Stability against breakup of charges (+3, −4, +3, −2) of masses (10, 5, 1, 1)

Four point charges move in continuous three-dimensional space, with H = Σ pᵢ²/2mᵢ + Σᵢ<ⱼ qᵢqⱼ/rᵢⱼ and ħ = 1. Particles 1 to 4 have charges +3, −4, +3, −2 and masses 10, 5, 1, 1. E is the bottom of the spectrum, at zero total momentum. Labels such as 12 name groups of particles. Is there a bound state, and by how much?

All bounds are rounded outwards (lower ones down, upper ones up). Percentages come from the printed numbers and, except the first trial function's, are rounded down.

By the HVZ theorem the continuum starts at the lowest breakup into two fragments. A trial energy proves binding only against lower bounds on those. A fragment with no attraction counts as 0, and a pair with attraction −g/r and ν = 1/mᵢ + 1/mⱼ has −g²/(2ν). Triples are bounded below by a verified local energy (Barta) or by their pairs. Upper bounds come from Gaussians or from their own breakups. Rounded outwards:
12: g = 12, ν = 0.3, energy −240
14: g = 6, ν = 1.1, energy [−16.364, −16.363]
23: g = 12, ν = 1.2, energy −60
34: g = 6, ν = 2, energy −9
123: [−244.936, −244.356], at least 1.8% below its pair 12
124: [−240.336, −240.000], not shown to be below its pair 12
134: [−16.409, −16.363], not shown to be below its pair 14
234: [−60.079, −60.000], not shown to be below its pair 23

The breakups are:
fragments | their charges | energy
12 + 34 | −1, +1 | −249
123 + 4 | +2, −2 | [−244.936, −244.356]
124 + 3 | −3, +3 | [−240.336, −240.000]
14 + 23 | +1, −1 | [−76.364, −76.363]
234 + 1 | −3, +3 | [−60.079, −60.000]
134 + 2 | +4, −4 | [−16.409, −16.363]
13 + 24 | +6, −6 | 0
The lowest is 12 + 34. If the lowest breakup has oppositely charged fragments, their 1/r tail binds them. Here every breakup is of that type. So the system is bound whatever a trial function gives.

A first trial function is exp(−Σ aᵢⱼrᵢⱼ²), with a₁₂ = 450, a₁₄ = 0.33, a₂₃ = 0.68, a₃₄ = 2.2 and the rest zero. Its kinetic energy is (3/2)Σaν ≈ (3/2)(450 × 0.3 + 0.33 × 1.1 + 0.68 × 1.2 + 2.2 × 2) ≈ 210.9. Each ⟨1/r⟩ is √(8/(πΩ)), where Ω is the pair's resistance in a network of conductances aᵢⱼ: Ω₁₂ = 0.002221, Ω₁₃ = 1.035, Ω₁₄ = 1.178, Ω₂₃ = 1.034, Ω₂₄ = 1.178, Ω₃₄ = 0.4129. The potential energy is −12 × 33.86 + 9 × 1.569 − 6 × 1.470 − 12 × 1.569 + 8 × 1.470 − 6 × 2.483 ≈ −423.0. The total, about −212.1, is 15% short of −249.000.

Sums of such Gaussians, with every aᵢⱼ locally optimized as a random search adds terms, under a growing cap on their widths, give in ball arithmetic the upper bounds U. Margins are relative, and rounded down.
Gaussians | U | margin below −249.000 | seconds
1 | −212.1 | −14.9% | 0.03
3 | −247.0 | −0.804% | 0.09
8 | −249.4 | 0.160% | 0.3
20 | −250.288 | 0.517% | 1
60 | −250.524 | 0.612% | 2.5
200 | −250.545 | 0.620% | 10

U first passes −249.000 with eight Gaussians. The system is bound, by at least 1.54. A separate splitting of H into triples gives E ≥ −252.16, so the binding energy is at most 3.16.

In the last trial state (⟨1/r⟩ is rounded so as to raise the energy, and ⟨r⟩ is uncertified):
pairs | qᵢqⱼ | ⟨1/r⟩ | ⟨r⟩ | ⟨r⟩ of the pair alone
12 | −12 | 39.967 | 0.0375 | 0.0375
13 | +9 | 2.5667 | 0.599 | –
14 | −6 | 1.7605 | 0.746 | 0.275
23 | −12 | 2.5979 | 0.599 | 0.150
24 | +8 | 1.7567 | 0.747 | –
34 | −6 | 2.8163 | 0.538 | 0.500